Moment hierarchy for a compass–Γ-type model on the doubled simple cubic lattice, K = (1, 1), Γ = 0.2

Spins 1/2 with Pauli matrices σ = (X, Y, Z) sit on the infinite doubled simple cubic lattice (two copies, or layers, joined site by site). Its 3D cell has two sites (A1, A2), and A1(1,0,0) is A1 shifted by (1,0,0) cells. Each cell's seven bonds form two symmetry classes:
class 1, K₁ = 1: x-bonds A1–A1(1,0,0), A1–A1(0,1,0), A1–A1(0,0,1), A2–A2(1,0,0), A2–A2(0,1,0), A2–A2(0,0,1) (in a layer, making separate nets)
class 2, K₂ = 1: y-bond A1–A2 (rungs, making dimers)
H = Σ K σᵞᵢσᵞⱼ + Γ Σ (σᵅᵢσᵝⱼ + σᵝᵢσᵅⱼ) counts each bond once, with Γ = 0.2. Here γ is the bond's own axis, and α and β are the other two. Bound the ground-state energy per site, e.

Bounds and proved ranges are rounded outwards (lower ends down, upper ends up), and a tiny safety margin can shift even round values. Gaps and percentages come from the printed numbers.

Let k₁, k₂ be the means of ⟨σᵞσᵞ⟩ over each class and g₁, g₂ those of ⟨σᵅσᵝ + σᵝσᵅ⟩ over each class. Then e = 3k₁ + 0.5 k₂ + 0.6 g₁ + 0.1 g₂. Squares give a first bound. Products are symmetrized, so that anticommuting strings cancel, and a string outside H is bounded by ±1.
Call A1 site 0 and A1(1,0,0), A1(−1,0,0), A1(0,1,0), A1(0,−1,0), A1(0,0,1), A1(0,0,−1), A2 sites 1 to 7, with T₁ = X₀X₁+X₀X₂+X₀X₃+X₀X₄+X₀X₅+X₀X₆, T₂ = Y₀Y₇, T₃ = Y₀Z₁+Y₀Z₂+Y₀Z₃+Y₀Z₄+Y₀Z₅+Y₀Z₆+Z₀Y₁+Z₀Y₂+Z₀Y₃+Z₀Y₄+Z₀Y₅+Z₀Y₆ and T₄ = X₀Z₇+Z₀X₇. For V = 6.39 + T₁ + 0.92 T₂ + 0.17 T₃ + 0.11 T₄,
  0 ≤ V² = 40.8321 + 12.78 T₁ + 11.7576 T₂ + 2.1726 T₃ + 1.4058 T₄ + T₁² + 1.84 T₁T₂ + 0.34 T₁T₃ + 0.22 T₁T₄ + 0.8464 T₂² + 0.3128 T₂T₃ + 0.2024 T₂T₄ + 0.0289 T₃² + 0.0374 T₃T₄ + 0.0121 T₄².
On average T₁ = 6k₁, T₂ = k₂, T₃ = 6g₁, T₄ = g₂, T₁² ≤ 36, T₁T₂ = 0, T₁T₃ = 6g₁, T₁T₄ ≤ 6, T₂² = 1, T₂T₃ ≤ 6, T₂T₄ = g₂, T₃² ≤ 72 + 12k₁, T₃T₄ ≤ 6 and T₄² = 2 + 2k₂, so 77.0268 k₁ + 11.7818 k₂ + 15.0756 g₁ + 1.6082 g₂ ≥ −83.2047.
Multiplying by 0.03895 gives e ≥ −3.24083 + R, with the remainder R = −0.0002 k₁ + 0.0411 k₂ + 0.01281 g₁ + 0.03737 g₂ (rounded away from zero). Since k₁ ≤ 1, k₂ ≥ −1, g₁ ≥ −2 and g₂ ≥ −2, R ≥ −0.14166. So e ≥ −3.3825.

Any state bounds e from above. These repeat a unit along the given cell vectors, perhaps with commuting or disjoint gates on top, so that interval arithmetic can evaluate them on the infinite lattice.
optimized unit | repeated by | e ≤
four unentangled spins | (1,1,0) (1,0,1) (0,1,1) | −3.0034
four spins with 14 commuting gates exp(−iθSᶻSᶻ), one a bond, in local axes | (1,1,0) (1,0,1) (0,1,1) | −3.0237
one 8-site cluster | (1,1,−2) (1,0,1) (0,1,1) | −3.0238
one 8-site cluster joined by two 4-site gates | (1,1,−2) (1,0,1) (0,1,1) | −3.0238

The matrix ⟨P†Q⟩ over any list of operators is positive semidefinite in every state. A ground state averaged over symmetries keeps its energy, so entries can be equated under translations and 96 point operations, and many vanish or coincide by spin symmetries and time reversal. Optimizing over the remaining entries, or moments, is a semidefinite program, whose dual certificate is verified in interval arithmetic. The list is centred on A1, with 1 included, and reach is the sum of an operator's sites' distances from the centre, in bonds. For example, with A1, A1(1,0,0), A2, A1(−1,0,0) as sites 0 to 3, the matrix's real part includes
P \ Q | X₀ | X₁ | X₃ | iZ₀Z₁ | iZ₀Z₃
X₀ | 1 | k₁ | k₁ | (1/2)g₁ | (1/2)g₁
X₁ | k₁ | 1 | ⟨X₁X₃⟩ | (1/2)g₁ | 0
X₃ | k₁ | ⟨X₁X₃⟩ | 1 | 0 | (1/2)g₁
iZ₀Z₁ | (1/2)g₁ | (1/2)g₁ | 0 | 1 | ⟨Z₁Z₃⟩
iZ₀Z₃ | (1/2)g₁ | 0 | (1/2)g₁ | ⟨Z₁Z₃⟩ | 1

rung | operators added (how many) | moments | e ≥ | relative gap to −3.0238 | uncertified k₁, k₂, g₁, g₂ | seconds
1 | X, Y, Z to reach 1 (24); H's own bond strings to reach 1 (21) | 30 | −3.0488 | 0.83% | −0.98, −0.17, −0.01, −0.10 | <0.1
2 | X, Y, Z to reach 2 (96) | 102 | −3.0488 | 0.83% | −0.98, −0.17, −0.01, −0.10 | 0.1
3 | other Pauli strings on bonds to reach 1 (42) | 102 | −3.0283 | 0.15% | −0.99, −0.10, −0.003, −0.07 | 0.2
4 | X, Y, Z to reach 3 (264); H's own bond strings to reach 3 (147) | 655 | −3.0268 | 0.099% | −0.99, −0.09, −0.002, −0.06 | 5

Starting from rung 3's −3.0283, each group of operators is either dropped or extended by one shell, and the extensions' gains were used to choose rung 4:
operators | e ≥ if dropped | next reach (how many) | moments | e ≥ if extended
X, Y, Z | −3.0482 | 3 (264) | 228 | −3.0268
H's own bond strings | −3.0283 | 3 (147) | 529 | −3.0283
other Pauli strings on bonds | −3.0488 | 3 (294) | 1065 | −3.0268
Dropping other Pauli strings on bonds costs most, 0.0205 or 456% of that rung's gap.

Rung 4 raises the −3.3825 worked out above to −3.0268, with a separate certificate that isn't printed. So −3.0268 ≤ e ≤ −3.0238, which is 0.0204 to 0.0234 below the unentangled state's −3.0034. Diagonalizing 16 sites with periods (1,2,0) (1,0,2) (1,−1,−1) gives an uncertified −1.1176, which the upper bound rules out for the infinite lattice. Minimizing and maximizing a mean under rung 3 and e ≤ −3.0238 bounds it too.
symmetry-averaged mean | rung 4, uncertified | best trial state | proved range
k₁ | −0.991 | −0.992 | −0.997 to −0.980
k₂ | −0.093 | −0.083 | −0.141 to −0.056
g₁ | −0.002 | −0.001 | not run
g₂ | −0.064 | −0.059 | −0.142 to 0.011

At other values of Γ, rung 3 and a state with commuting gates, its repeating unit and angles chosen afresh for each row, give these bounds, beside the rung's uncertified means:
Γ | e ≥ | e ≤ | relative gap | k₁ | k₂ | g₁ | g₂
−0.4 | −3.0421 | −3.0347 | 0.24% | −0.98 | −0.10 | 0.01 | 0.15
−0.2 | −3.0283 | −3.0237 | 0.15% | −0.99 | −0.10 | 0.003 | 0.07
0 | −3.0244 | −3.0208 | 0.12% | −0.99 | −0.10 | 0.00 | 0.00
0.4 | −3.0421 | −3.0347 | 0.24% | −0.98 | −0.10 | −0.01 | −0.15
0.6 | −3.0747 | −3.0641 | 0.35% | −0.96 | −0.12 | −0.04 | −0.27
1 | −3.5001 | −3.4999 | 0.0057% | −0.33 | −0.33 | −0.67 | −0.67